Anticommuting sets for a compass model on a graph of six sites and six bonds

Each site has a spin ½ with Pauli matrices X, Y, Z, and a string is a product of these. Enclose the lowest eigenvalue E₀ of
  (a) H = X₁X₂ + Y₂Y₃ + X₂X₄ + Z₂Z₅ + Y₄Y₅ + X₅X₆
  (b) H = 3X₁X₂ + 3Z₂Z₃ − 2X₂X₄ − 2Y₂Y₅ + 3Z₄Z₅ − 3X₅X₆
  (c) H = Y₁Y₂ + 2Z₂Z₃ + X₂X₄ + 2Y₂Y₅ + Z₄Z₅ + X₅X₆

Bounds are rounded outwards (lower ones down, upper ones up). Percentages come from the rounded numbers as printed.

(a) Giving each term its own lowest eigenvalue, E₀ ≥ −6. These terms anticommute:
  X₁X₂ with Y₂Y₃, Z₂Z₅
  Y₂Y₃ with X₂X₄, Z₂Z₅
  X₂X₄ with Z₂Z₅, Y₄Y₅
  Z₂Z₅ with Y₄Y₅, X₅X₆
  Y₄Y₅ with X₅X₆
A sum Σ aP of mutually anticommuting strings squares to Σ a², so it is at least −√(Σ a²). Splitting the terms into such groups,
  Y₂Y₃ + X₂X₄ ≥ −√(1 + 1) = −√2
  Z₂Z₅ + Y₄Y₅ + X₅X₆ ≥ −√(1 + 1 + 1) = −√3
  X₁X₂ ≥ −1
and E₀ ≥ −1 − √2 − √3 ≥ −4.1463.

Putting a = ⟨P⟩ gives Σ⟨P⟩² ≤ 1 on any such set. These inequalities can be added with weights, even where the sets overlap. The weighted sets
  2 × {X₁X₂, Y₂Y₃, Z₂Z₅}
  1 × {Y₂Y₃, X₂X₄, Z₂Z₅}
  1 × {X₂X₄, Z₂Z₅, Y₄Y₅}
  2 × {Z₂Z₅, Y₄Y₅, X₅X₆}
add up to 2⟨X₁X₂⟩² + 3⟨Y₂Y₃⟩² + 2⟨X₂X₄⟩² + 6⟨Z₂Z₅⟩² + 3⟨Y₄Y₅⟩² + 2⟨X₅X₆⟩² ≤ 6. By Cauchy–Schwarz, with each squared coupling divided by its coefficient in that sum,
  ⟨H⟩² ≤ 6·(1/2 + 1/3 + 1/2 + 1/6 + 1/3 + 1/2) = 14,
so E₀ ≥ −√14 ≥ −3.7417.

For an upper bound, take these blocks side by side (unnormalized, with Z = 1 on ↑):
  |↑⟩ + |↓⟩ on site 1, with ⟨X₁⟩ = 1
  (3 − 2i)|↑↑↑⟩ + (3 − i)|↑↑↓⟩ + (2 − i)|↑↓↑⟩ + (4 − 3i)|↑↓↓⟩ − 5|↓↑↑⟩ − 2|↓↑↓⟩ − 3|↓↓↑⟩ − 4|↓↓↓⟩ on sites 2, 4 and 5, with ⟨X₂⟩ = −86/107, ⟨Y₂⟩ = −54/107, ⟨X₅⟩ = 88/107, ⟨X₂X₄⟩ = −78/107, ⟨Z₂Z₅⟩ = −31/107, ⟨Y₄Y₅⟩ = −50/107
  |↑⟩ + i|↓⟩ on site 3, with ⟨Y₃⟩ = 1
  |↑⟩ − |↓⟩ on site 6, with ⟨X₆⟩ = −1
A term's mean is the product of its parts' means in the blocks. This gives ⟨H⟩ = −86/107 − 54/107 − 78/107 − 31/107 − 50/107 + (88/107)·(−1) = −387/107 ≤ −3.6168.

Hence −3.7417 ≤ E₀ ≤ −3.6168, a gap of 3.5% of the trial energy's depth below the spectrum's mean (at 0). Numerically (uncertified) E₀ ≈ −3.6342, so the lower bound has 86% of the slack.

(b) Term by term, E₀ ≥ −16. These terms anticommute:
  X₁X₂ with Z₂Z₃, Y₂Y₅
  Z₂Z₃ with X₂X₄, Y₂Y₅
  X₂X₄ with Y₂Y₅, Z₄Z₅
  Y₂Y₅ with Z₄Z₅, X₅X₆
  Z₄Z₅ with X₅X₆
Grouping the terms,
  3X₁X₂ + 3Z₂Z₃ ≥ −√(9 + 9) = −3√2
  3Z₄Z₅ − 2Y₂Y₅ − 3X₅X₆ ≥ −√(9 + 4 + 9) = −√22
  −2X₂X₄ ≥ −2
and E₀ ≥ −2 − 3√2 − √22 ≥ −10.9331.

The weighted sets
  3 × {X₁X₂, Z₂Z₃, Y₂Y₅}
  1 × {Z₂Z₃, X₂X₄, Y₂Y₅}
  1 × {X₂X₄, Y₂Y₅, Z₄Z₅}
  3 × {Y₂Y₅, Z₄Z₅, X₅X₆}
add up to 3⟨X₁X₂⟩² + 4⟨Z₂Z₃⟩² + 2⟨X₂X₄⟩² + 8⟨Y₂Y₅⟩² + 4⟨Z₄Z₅⟩² + 3⟨X₅X₆⟩² ≤ 8. By Cauchy–Schwarz,
  ⟨H⟩² ≤ 8·(9/3 + 9/4 + 4/2 + 4/8 + 9/4 + 9/3) = 104,
so E₀ ≥ −2√26 ≥ −10.1981.

For an upper bound, start from the uniform mixture with X₁X₂ = −1, X₂X₄ = X₅X₆ = 1. With c = cos θ and s = sin θ, U = exp(iθG/2) has U†PU = cP + i·sPG if P anticommutes with G. Apply U in turn for
  G = Z₄Y₅X₆, c₁ = 15/17, s₁ = −8/17
  G = X₁Y₂Z₃, c₂ = 4/5, s₂ = 3/5
  G = Y₂Z₅X₆, c₃ = 40/41, s₃ = −9/41
Only products of the fixed strings have nonzero means in the starting state, so ⟨X₁X₂⟩ = −c₂c₃ = −32/41, ⟨Z₂Z₃⟩ = −s₂c₃ = −24/41, ⟨X₂X₄⟩ = c₁c₂c₃ = 480/697, ⟨Y₂Y₅⟩ = −c₁s₃ = 135/697, ⟨Z₄Z₅⟩ = s₁ = −8/17, ⟨X₅X₆⟩ = c₁c₃ = 600/697. This gives ⟨H⟩ = 3·(−32/41) + 3·(−24/41) − 2·(480/697) − 2·(135/697) + 3·(−8/17) − 3·(600/697) = −6870/697 ≤ −9.8565.

Hence −10.1981 ≤ E₀ ≤ −9.8565, a gap of 3.5% of the trial energy's depth below the spectrum's mean (at 0). Numerically E₀ ≈ −9.9314, so the lower bound has 78% of the slack.

(c) Term by term, E₀ ≥ −8. These terms anticommute:
  Y₁Y₂ with Z₂Z₃, X₂X₄
  Z₂Z₃ with X₂X₄, Y₂Y₅
  X₂X₄ with Y₂Y₅, Z₄Z₅
  Y₂Y₅ with Z₄Z₅, X₅X₆
  Z₄Z₅ with X₅X₆
Grouping the terms,
  Y₁Y₂ + 2Z₂Z₃ + X₂X₄ ≥ −√(1 + 4 + 1) = −√6
  Z₄Z₅ + 2Y₂Y₅ + X₅X₆ ≥ −√(1 + 4 + 1) = −√6
and E₀ ≥ −2√6 ≥ −4.8990.

The weighted sets
  5 × {Y₁Y₂, Z₂Z₃, X₂X₄}
  4 × {Z₂Z₃, X₂X₄, Y₂Y₅}
  6 × {Y₂Y₅, Z₄Z₅, X₅X₆}
add up to 5⟨Y₁Y₂⟩² + 9⟨Z₂Z₃⟩² + 9⟨X₂X₄⟩² + 10⟨Y₂Y₅⟩² + 6⟨Z₄Z₅⟩² + 6⟨X₅X₆⟩² ≤ 15. By Cauchy–Schwarz,
  ⟨H⟩² ≤ 15·(1/5 + 4/9 + 1/9 + 4/10 + 1/6 + 1/6) = 67/3,
so E₀ ≥ −4.7259.

For an upper bound, take these blocks side by side:
  |↑⟩ + i|↓⟩ on site 1, with ⟨Y₁⟩ = 1
  7|↑↑⟩ + (3 + 2i)|↑↓⟩ + (−1 − 2i)|↓↑⟩ + (2 − i)|↓↓⟩ on sites 2 and 5, with ⟨X₂⟩ = −1/12, ⟨Y₂⟩ = ⟨Y₂Y₅⟩ = −7/12, ⟨Z₂⟩ = 13/18, ⟨X₅⟩ = 7/12, ⟨Z₅⟩ = 1/2
  |↓⟩ on site 3, with ⟨Z₃⟩ = −1
  |↓⟩ on site 4, with ⟨X₄⟩ = 0, ⟨Z₄⟩ = −1
  |↑⟩ − |↓⟩ on site 6, with ⟨X₆⟩ = −1
This gives ⟨H⟩ = −7/12 + 2·(13/18)·(−1) + 2·(−7/12) + (−1)·(1/2) + (7/12)·(−1) = −77/18 ≤ −4.2777.

Hence −4.7259 ≤ E₀ ≤ −4.2777, a gap of 10% of the trial energy's depth below the spectrum's mean (at 0). Numerically E₀ ≈ −4.4436, so the lower bound has 63% of the slack.